Fm⁵⁰⁺ with a weaker or stronger exclusion principle

Fm⁵⁰⁺ (tin-like fermium) has 50 electrons and a fixed nucleus, with H = Σᵢ(−½∇ᵢ² − 100/rᵢ) + W (continuum, nonrelativistic, atomic units), where W sums 1/rᵢⱼ over 1225 pairs. Suppose that the electrons were fermions with g spin states: g = 2 is the real case, and g = 50 has the same lowest energy as bosons. Bound the lowest energy E(g) for g = 1, 2, 3, 4, 5 and 50.

Bounds on energies and on their ratios are rounded outwards (lower ones down, upper ones up). Gaps and percentages come from the printed numbers.

Without W, shell n holds gn² particles at −5000/n²:

g | shell populations | Σ 1/(2n²) | E(g) ≥
1 | 1, 4, 9, 16, 20 | 12/5 | −24000
2 | 2, 8, 18, 22 | 59/16 | −36875
3 | 3, 12, 27, 8 | 19/4 | −47500
4 | 4, 16, 30 | 17/3 | −56667
5 | 5, 20, 25 | 115/18 | −63889
50 | 50 | 25 | −250000

Smearing the 50 electrons to Gaussians of width s lowers their repulsion, and their difference from a screening charge (charges q shaped like exp(−r²/a²)) has a positive Coulomb energy. Dropping that square gives Onsager's inequality W ≥ Σᵢu(rᵢ) − D, with u(r) = maxₛ[Σq erf(r/√(a² + s²))/r − 1/(√(2π)s)] and D = ΣΣqq′/√(π(a² + a′²)). That leaves independent electrons, whose lowest levels we add up. This holds for every g, with g(2l + 1) places in each level of −½∇² − 100/r + u.

For g = 1, (q, a) = (1.7, 0.023), (5.2, 0.063), (14.7, 0.15), (28.4, 0.37) gives D ≤ 4301.28 and, per electron, the lower bounds 1s −4678.91, 2s −978.61, 2p³ −967.92, 3s −344.67, 3p³ −338.12, 3d⁵ −325.21, 4s −154.45, 4p³ −150.66, 4d⁵ −143.28, 4f⁷ −132.79, 5s −83.33, 5p³ −81.21, 5d⁵ −77.13, 5f⁷ −71.45, 5g⁴ −64.65, so E(1) ≥ −15270.08 − 4301.28 ≥ −19572. Hartree–Fock for 1s 2s 2p³ 3s 3p³ 3d⁵ 4s 4p³ 4d⁵ 4f⁷ 5s 5p³ 5d⁵ 5f⁷ 5g⁴ gives E(1) ≤ −19392.

For g = 2, (q, a) = (1.6, 0.014), (5.5, 0.04), (15.6, 0.097), (27.3, 0.25) gives D ≤ 6667.35 (the unrounded sum of self-energies near 72.9, 302, 1001, 1189 and cross terms near 234, 287, 197, 923, 669, 1792) and, per electron, the lower bounds 1s² −4510.56, 2s² −873.80, 2p⁶ −852.56, 3s² −291.01, 3p⁶ −280.29, 3d¹⁰ −259.87, 4s² −131.01, 4p⁶ −125.87, 4d¹⁰ −116.31, 4f⁴ −103.81, so E(2) ≥ −23342.12 − 6667.35 ≥ −30010. Hartree–Fock for [Kr] 4d¹⁰ 4f⁴ gives E(2) ≤ −29630.

For g = 3, (q, a) = (2.4, 0.013), (8.3, 0.04), (25.6, 0.11), (13.7, 0.26) gives D ≤ 8769.44 and, per electron, the lower bounds 1s³ −4375.35, 2s³ −800.09, 2p⁹ −770.07, 3s³ −260.32, 3p⁹ −246.76, 3d¹⁵ −221.47, 4s³ −121.53, 4p⁵ −115.75, so E(3) ≥ −29724.14 − 8769.44 ≥ −38494. Hartree–Fock for 1s³ 2s³ 2p⁹ 3s³ 3p⁹ 3d¹⁵ 4s³ 4p⁵ gives E(3) ≤ −37933.

For g = 4, (q, a) = (3, 0.012), (11.6, 0.04), (19, 0.11), (16.3, 0.16) gives D ≤ 10696.62 and, per electron, the lower bounds 1s⁴ −4262.30, 2s⁴ −746.53, 2p¹² −709.03, 3s⁴ −239.15, 3p¹² −223.96, 3d¹⁴ −196.72, so E(4) ≥ −34941.88 − 10696.62 ≥ −45639. Hartree–Fock for 1s⁴ 2s⁴ 2p¹² 3s⁴ 3p¹² 3d¹⁴ gives E(4) ≤ −44915.

For g = 5, (q, a) = (0.59, 0.0065), (3.9, 0.014), (16.4, 0.045), (28.7, 0.14) gives D ≤ 11771.77 and, per electron, the lower bounds 1s⁵ −4177.52, 2s⁵ −720.09, 2p¹⁵ −676.29, 3s⁵ −234.95, 3p¹⁵ −218.99, 3d⁵ −192.11, so E(5) ≥ −40052.55 − 11771.77 ≥ −51825. Hartree–Fock for 1s⁵ 2s⁵ 2p¹⁵ 3s⁵ 3p¹⁵ 3d⁵ gives E(5) ≤ −50974.

For g = 50, (q, a) = (5.7, 0.006), (26.1, 0.013), (18, 0.025) gives D ≤ 63275.92 (the unrounded sum of self-energies near 2160, 20905, 5170 and cross terms near 11724, 4503, 18813) and, per electron, the lower bounds 1s⁵⁰ −2444.65, so E(50) ≥ −122232.50 − 63275.92 ≥ −185509. Hartree–Fock for 1s⁵⁰ gives E(50) ≤ −180140. By hand, 50 copies of exp(−ζr) with ζ = 100 − 5 × 49/16 = 84.6875 give −50ζ²/2 ≤ −179299.

Each gap, split by evaluating the steps in the determinant, against its exchange and self-interaction energy X (uncertified):

g | gap | gap/upper bound's size | smearing loss | dropped square | the rest | X | gap/X
1 | 180 | 0.93% | 67 | 112 | 1 | 320 | 0.56
2 | 380 | 1.3% | 167 | 210 | 3 | 400 | 0.95
3 | 561 | 1.5% | 252 | 305 | 4 | 461 | 1.2
4 | 724 | 1.6% | 326 | 393 | 5 | 513 | 1.4
5 | 851 | 1.7% | 381 | 464 | 6 | 539 | 1.6
50 | 5369 | 3.0% | 2136 | 3195 | 38 | 1288 | 4.2

Thomas–Fermi theory would make E proportional to g^(2/3), which ratios of the bounds can test.

g | (g/2)^(2/3) | E(g)/E(2), certified | that scaling is
1 | 0.630 | 0.646 to 0.661 | too small
3 | 1.310 | 1.264 to 1.300 | too large
4 | 1.587 | 1.496 to 1.541 | too large
5 | 1.842 | 1.698 to 1.750 | too large
50 | 8.550 | 6.002 to 6.261 | too large

So the exclusion principle costs Fm⁵⁰⁺ between 150130 and 155879 hartree.